Diffusion coefficient of a lattice gas whose particles have two internal states

Each site of an infinite chain is empty (0) or holds one particle, in state X or Y. Strings of adjacent sites change at these rates:
X0 ⇌ 0X: 4 both ways
Y0 ⇌ 0Y: 1 both ways
XY ⇌ YX: 2 both ways
X ⇌ Y: 1/4 forward, 3/8 back
In equilibrium the sites are independent, and 0, X, Y have probabilities 1/6, 1/2, 1/3. Particles are conserved, so there is no gap: if nothing else is conserved, hydrodynamics predicts that a wave of small wave number k relaxes at the rate Dk². Bound the Green–Kubo coefficient D.

Bounds are rounded outwards (lower ones down, upper ones up). Percentages come from the printed bounds, and the one after “at least” is rounded down.

The density is 5/6, and the particle number's variance per site is χ = 5/36. By the Varadhan–Spohn formula, Dχ is the infimum of ΣPc(d + δG)². The sum is over the forward moves, of probability P, rate c and particle displacement d, and δG is the change in any weighted count G of local patterns. G = 0 gives Dχ ≤ (1/12)(4) + (1/18) = 7/18, so D ≤ 14/5.

Upper bounds. Let N count a pattern, with * for any site. Scaling one count optimally removes b²/A, where b = ΣPc·d·δG and A = ΣPc·δG². For G = N(XY) − N(YX), the flux Pc splits by (d, δG), apart from (0, 0), as (0, −2): 1/108, (0, −1): 95/864, (0, 1): 5/288, (1, −2): 1/72, (1, −1): 1/36, (1, 0): 35/216, (1, 1): 4/27, (1, 2): 1/27. The distinct gains from a pattern of up to 3 sites that contains no 0, alone or less its mirror image:
G | b | A | D ≤
N(XY) | 1/12 | 53/144 | 2.665
N(XXY) | 1/24 | 2/9 | 2.744
N(XYY) | 1/36 | 61/324 | 2.771
N(XY) − N(YX) | 1/6 | 235/432 | 2.433
N(XXY) − N(YXX) | 1/12 | 445/1728 | 2.606
N(XYY) − N(YYX) | 1/18 | 643/3888 | 2.666
Together, N(XY) − N(YX) and N(X*Y) − N(Y*X) have A = [[235,−116], [−116,247]]/432 and b = (1/6, 0). The weights −A⁻¹b = (−0.399, −0.187) remove b·A⁻¹b, and give D ≤ 2.322.

Lower bounds. Take other reversible rates a, of either sign, on the same moves, such that forward minus backward rates in a window equal h(window less its last site) − h(window less its first). Then ΣPa·δG = 0 for every G, and Cauchy–Schwarz gives Dχ ≥ (ΣPad)²/Σ(Pa²/c).
With each rule padded to 2 sites (an odd extra site goes on the right), take a = 5 for X0→0X, 4 for Y0→0Y, 1 for XY→YX, and otherwise 0. Then h = 5[X] + 4[Y], where brackets test a pattern. So Dχ ≥ (23/36)²/(215/144), and D ≥ 1.968.
With each rule padded to 3 sites (an odd extra site goes on the right), take a = 30 for X00→0X0, 30 for X0X→0XX, 30 for X0Y→0XY, 20 for Y00→0Y0, 20 for Y0X→0YX, 20 for Y0Y→0YY, 5 for XY0→YX0, 5 for XYX→YXX, 5 for XYY→YXY, 2 for 0XX→0YX, 2 for 0XY→0YY, −2 for XX0→XY0, −2 for YX0→YY0, and otherwise 0. Then h = 30[X*] − 2[XX] − 2[XY] + 20[Y*] + 3[YX] + 3[YY]. So Dχ ≥ (65/18)²/(815/18), and D ≥ 338/163.

Optimizing over all patterns, or all such rates, within a window:
sites | independent choices of a | D ≥ | D ≤ | seconds
2 | 2 | 1.969 | 2.433 | <0.01
3 | 4 | 2.0739 | 2.318 | 0.01
4 | 15 | 2.100 | 2.271 | 0.1
5 | 41 | 2.146 | 2.250 | 0.8
6 | 128 | 2.164 | – | 1

So 2.164 ≤ D ≤ 2.250, a width of 3.8% of the upper bound. The uncorrelated estimate G = 0 is too high by at least 24%. With the same rates at other densities (a on 5 sites, G on 4):
density | bound from G = 0 | D ≥ | D ≤
5/14 | 2.800 | 2.509 | 2.570
5/8 | 2.800 | 2.302 | 2.401
15/16 | 2.800 | 2.069 | 2.207
45/46 | 2.800 | 2.040 | 2.182